A strict-correlation bound on the ground state of four electrons hopping on 6 sites of a square lattice

A finite lattice model has four spin-½ electrons, at most two per site. The sites are A (1,0), B (2,0), C (0,1), D (1,1), E (2,1), F (1,2):

    A B
  C D E
    F

The Coulomb pair energy 60/r is rounded to w = 60, 42, 30, 27 at squared distances r² = 1, 2, 4, 5. A pair on one site has w = 90. An attraction −w to each of A, B and C (−90 on the site itself) gives the rounded site energies v = A −192, B −177, C −159, D −162, E −132, F −99. With n_i counting the particles on site i, the Hamiltonian is Ĥ = T + Σ v_i n_i + W, where W is the total repulsion and T hops with amplitude −t = −3 along the bonds AB, AD, BE, CD, DE, DF. E₀ is its lowest eigenvalue.

Bounds are rounded outwards (lower ones down, upper ones up). Gaps come from the printed numbers.

The pair energies are
   A  B  C  D  E  F
A 90 60 42 60 42 30
B    90 27 42 60 27
C       90 60 30 42
D          90 60 60
E             90 42
F                90

Upper bounds. Without hopping, a best configuration (list of occupied sites) is AABC, with repulsion 90 + 60 + 42 + 60 + 42 + 27 = 321 and site energy −720, so E₀ ≤ −399. A trial vector from diagonalizing 225 states of least |S_z| gives E₀ ≤ −407.63, with ⟨n⟩ = A 1.11, B 1.13, C 1.14, D 0.46, E 0.08, F 0.08. Gaps are relative to the 8.63 that hopping gains.

Lower bounds. For any potential u, Ĥ = (T + Σ (v_i + u_i) n_i) + (W − Σ u_i n_i). The first part describes free fermions, and is at least the sum of its lowest filled levels, which are rounded down here. The second is classical, and is at least its minimum over the 90 configurations.
1. Take u = 0. The filled levels sum to −2·192.88 − 2·176.63 = −739.02. The classical minimum is 228, at ABCF (tied with ACEF and BCEF). So E₀ ≥ −511.02 (gap 1198%).
2. Take u = −v, which leaves bare hopping. The filled levels sum to −2·6.87 − 2·2.63 = −19.00. The classical minimum is 321 − 720 = −399, at AABC (tied with ABBC, ABCC, ABCD, ABCE and ABCF). So E₀ ≥ −418.00 (gap 120%).
3. Take the mean field of the trial occupations, Σ_{j≠i} w_ij ⟨n_j⟩ + 45⟨n_i⟩, rounded and shifted: u = (53, 29, 16, 67, 37, 0). The filled levels sum to −2·149.09 − 2·143.20 = −584.58. The classical minimum is 294 − 173 = 121, at ACDE. So E₀ ≥ −463.58 (gap 648%).
4. Maximize over u, which is Kohn–Sham theory with the strictly correlated functional, and round: u = (86, 73, 57, 63, 33, 0). The filled levels sum to −2·109.58 − 2·104.31 = −427.78. The classical minimum is 291 − 279 = 12, at ABCD (tied with ABCE and ABCF). So E₀ ≥ −415.78 (gap 94%).

Before u is rounded, mixtures of the free ground states and of the classical minima share one density, A 1.00, B 1.00, C 1.00, D 0.71, E 0.13, F 0.16 (uncertified). The determinant of the filled levels is itself a trial state, with energy at most −380.2, which is worse than not hopping at all. The gap of 8.15 has two sources: the trial vector lies 4.97 above step 4's sum of levels and 3.18 above its classical minimum. Eight of the vector's likeliest configurations are
configuration | repulsion W | Σu | W − Σu above its minimum | probability
ABCD | 60 + 42 + 60 + 27 + 42 + 60 = 291 | 279 | 0 | 0.410
AABC | 90 + 60 + 42 + 60 + 42 + 27 = 321 | 302 | 7 | 0.157
ABCC | 60 + 42 + 42 + 27 + 27 + 90 = 288 | 273 | 3 | 0.127
ABBC | 60 + 60 + 42 + 90 + 27 + 27 = 306 | 289 | 5 | 0.087
ABCE | 60 + 42 + 42 + 27 + 60 + 30 = 261 | 249 | 0 | 0.078
ABCF | 60 + 42 + 30 + 27 + 27 + 42 = 228 | 216 | 0 | 0.074
BBCD | 90 + 27 + 42 + 27 + 42 + 60 = 288 | 266 | 10 | 0.038
BBCC | 90 + 27 + 27 + 27 + 27 + 90 = 288 | 260 | 16 | 0.010

Changing the hopping, with u optimized anew and each gap relative to that hopping's gain:
t | E₀ ≥, with u = 0 | E₀ ≥, best u | E₀ ≤ | gap
1 | −510.2 | −404.58 | −401.62 | 113%
3 | −511.1 | −415.78 | −407.63 | 94%
10 | −522.0 | −454.78 | −436.43 | 49%
30 | −623.8 | −567.63 | −543.71 | 17%
100 | −1048.9 | −993.52 | −969.76 | 4.2%